Bazley's bounds for two anyons with statistics parameter 1/2 in a trap, with Rydberg-dressed repulsion

Two anyons in a plane gain the phase exp(iπα), α = 1/2, on exchange, and their wavefunction vanishes at contact. They have H = ½(p₁² + p₂² + r₁² + r₂²) + V in oscillator units, with V = 300/(64 + r⁶) at distance r. E is the lowest level with relative angular momentum α and an unexcited centre of mass.

Bounds are rounded outwards (lower ones down, upper ones up). Gaps come from the printed numbers.

Write the state as f(r) times the free r^(1/2) exp(−r²/4). On f, H = 5/2 + K + V, and means ⟨…⟩ have the weight r² exp(−r²/2). Here Krᵏ = k rᵏ − k(k + 1) rᵏ⁻², so Kr² = −6 + 2r². ⟨Krᵏ⟩ = 0 gives ⟨r²⟩ = 3, ⟨r⁴⟩ = 15, ⟨r⁶⟩ = 105, ⟨r⁸⟩ = 945 and ⟨r¹⁰⟩ = 10395.

K has eigenfunctions f₀ = 1 and f₁ = 1 − (1/3)r², at 0 and 2, and ⟨f₁²⟩ = ⟨1 − (2/3)r² + (1/9)r⁴⟩ = 1 − 2 + 5/3 = 2/3. If P projects on the first n, Schwarz's inequality gives Bazley's V ≥ P(PV⁻¹P)⁻¹P. K plus this smaller operator is an n × n matrix with all other levels untouched, so its levels are lower bounds. V⁻¹ = (64 + r⁶)/300 needs
⟨f₀|64 + r⁶|f₀⟩ = ⟨64 + r⁶⟩ = 64 + 105 = 169
⟨f₀|64 + r⁶|f₁⟩ = ⟨64 − (64/3)r² + r⁶ − (1/3)r⁸⟩ = 64 − 64 + 105 − 315 = −210
⟨f₁|64 + r⁶|f₁⟩ = ⟨64 − (128/3)r² + (64/9)r⁴ + r⁶ − (2/3)r⁸ + (1/9)r¹⁰⟩ = 2018/3.
Normalized, V⁻¹ ≈ [[0.5633, −0.8573], [−0.8573, 3.363]], which is inverted before rounding.
n = 1 gives the level 300/169 ≈ 1.775 < 2, so E − 5/2 ≥ 1.775.
For n = 2, inverting and adding K gives [[2.9002, 0.7393], [0.7393, 2.4858]], with lowest eigenvalue 2.693 − √(0.2072² + 0.7393²) ≈ 1.925 < 4, so E − 5/2 ≥ 1.925.

Rayleigh–Ritz in the same functions gives upper bounds. Here are the bounds on E − 5/2, with gaps relative to V's shift of this level, about 2.08.
n | lower | upper | gap
1 | 1.775 | 3.319 | 74%
2 | 1.925 | 2.186 | 13%
4 | 2.031 | 2.085 | 2.6%
8 | 2.0797 | 2.0824 | 0.13%
16 | 2.082071 | 2.082136 | 0.0031%
32 | 2.0821307 | 2.0821321 | 6.7×10⁻⁵%
Inner projections and Rayleigh–Ritz on 24 powers of r, odd ones included (0.28 s), give 2.08213183 ≤ E − 5/2 ≤ 2.08213208. Altogether 4.58213183 ≤ E ≤ 4.58213208.